Bound states of a waveguide junction with three leads

· · · · · ← A ·
· · · · · · B C
· · · · · · D ·
· · · E · · F ·
· G H I J K L ·
← M · N O · P ·
· · · · Q · R →

A to R are unit squares. Each arrow continues its row or column to infinity. With hard walls, bound the eigenvalues λₙ of −∇² below the continuum.

Bounds are rounded outwards (lower ones down, upper ones up). Gaps and binding energies come from the printed numbers.

The leads are 1 wide, so the continuum's edge is π² = 9.869604. Cutting off the leads and separating these pieces, with Neumann conditions on all sides that aren't entirely wall, can only lower any level that lies below the edge:

piece | size | hard on | levels/π²
A | 1×1 | right, top | (1/2)² + (1/2)² = 1/2; too high: (1/2)² + (3/2)² = 5/2
BC, NO | 2×1 | left, right | (1/2)² + 0 = 1/4; too high: 1 + 0 = 1
DF | 1×2 | left, right | too high: 1 + 0 = 1
E | 1×1 | left, right, top | too high: 1 + (1/2)² = 5/4
GM | 1×2 | bottom, top | 0 + (1/2)² = 1/4; too high: 0 + 1 = 1
H, K | 1×1 | bottom, top | too high: 0 + 1 = 1
IJ | 2×1 | no side | 0 + 0 = 0; (1/2)² + 0 = 1/4; too high: 0 + 1 = 1
L | 1×1 | right | (1/2)² + 0 = 1/4; too high: (1/2)² + 1 = 5/4
P | 1×1 | left, right | too high: 1 + 0 = 1
Q | 1×1 | left, right, bottom | too high: 1 + (1/2)² = 5/4
R | 1×1 | left, bottom | (1/2)² + (1/2)² = 1/2; too high: (1/2)² + (3/2)² = 5/2

With eight values below 1, at most eight levels lie there. Hard walls around IJNO (2×2, with 1/2) prove at least one.

Cut each lead off. A hard wall at the cut raises the levels. A Robin wall with the coefficient κ = √(t − ε), where t is that lead's threshold, can only lower any level that lies below the energy ε. With ε at the edge, finite elements (Lehmann–Goerisch from below, Ritz from above) bracket the count:

lead kept, in widths | Robin levels ≥ | hard levels ≤ | count | time
0 | 4.031, 7.184, 7.647, 7.773, 8.169, 8.508, 10.00 | 4.033, 7.872, 8.080, 8.142, 9.606, 10.08 | 5 to 6 | 0.7 s
1/2 | 4.031, 7.617, 7.847, 8.040, 8.468, 9.044, 10.00 | 4.033, 7.776, 7.882, 8.087, 8.916, 9.930 | 5 to 6 | 0.6 s
3/2 | 4.031, 7.693, 7.861, 8.066, 8.627, 9.260, 9.969 | 4.033, 7.704, 7.865, 8.070, 8.675, 9.429, 10.07 | 6 | 0.8 s

Putting ε at each level gives the lower bounds below, and trial tails that decay at the rate κ give the upper ones. Binding is the edge minus the upper bound.

n | κ | lower | upper | binding/edge | gap/binding
1 | 2.415 | 4.03191 | 4.03195 | 59.1% | 0.00069%
2 | 1.473 | 7.69845 | 7.69867 | 22.0% | 0.010%
3 | 1.416 | 7.86282 | 7.86304 | 20.3% | 0.011%
4 | 1.342 | 8.06795 | 8.06820 | 18.3% | 0.014%
5 | 1.104 | 8.64965 | 8.65031 | 12.4% | 0.054%
6 | 0.7345 | 9.32933 | 9.32983 | 5.47% | 0.093%

So exactly six levels lie below the edge. The maps give the trial probabilities in percent (uncertified), with the sign of ψ, or ± where both signs matter.

n = 1, with under 1% in the leads:
 ·  ·  ·  ·  · <1  ·
 ·  ·  ·  ·  · <1 <1
 ·  ·  ·  ·  · <1  ·
 ·  ·  1  ·  · <1  ·
<1  1 32 24  1 <1  ·
<1  · 19 21  · <1  ·
 ·  ·  ·  1  · <1  ·

n = 2, with 4% in the leads:
  ·   ·   ·   ·   · +20   ·
  ·   ·   ·   ·   · +52 +10
  ·   ·   ·   ·   ·  +8   ·
  ·   ·  <1   ·   ·  +1   ·
 <1  <1  <1  <1  +1  +3   ·
 <1   ·  <1  <1   ·  +1   ·
  ·   ·   ·  <1   ·  <1   ·

n = 3, with 1% in the leads:
  ·   ·   ·   ·   ·  −1   ·
  ·   ·   ·   ·   ·  −3  −1
  ·   ·   ·   ·   ·  <1   ·
  ·   ·  −2   ·   ·  +6   ·
 −1  −3 −10  +4 +14 +39   ·
 −1   ·  ±1  +4   ·  +8   ·
  ·   ·   ·  <1   ·  +1   ·

n = 4, with 1% in the leads:
  ·   ·   ·   ·   ·  <1   ·
  ·   ·   ·   ·   ·  <1  <1
  ·   ·   ·   ·   ·  <1   ·
  ·   ·  +5   ·   ·  +2   ·
 +6 +10 +24  ±3  +3 +15   ·
 +4   ·  ±3 −18   ·  +3   ·
  ·   ·   ·  −2   ·  +1   ·

n = 5, with 13% in the leads:
  ·   ·   ·   ·   ·  <1   ·
  ·   ·   ·   ·   ·  <1  <1
  ·   ·   ·   ·   ·  <1   ·
  ·   ·  −2   ·   ·  <1   ·
+30  +4  −7  ±1  <1  <1   ·
+36   ·  ±1  +5   ·  <1   ·
  ·   ·   ·  +1   ·  <1   ·

n = 6, with 33% in the leads (rounding makes the sum 98%):
  ·   ·   ·   ·   ·  <1   ·
  ·   ·   ·   ·   ·  <1  <1
  ·   ·   ·   ·   ·  <1   ·
  ·   ·  <1   ·   ·  −1   ·
 <1  <1  <1  −1  −2  −3   ·
 <1   ·  <1  <1   · +13   ·
  ·   ·   ·  <1   · +45   ·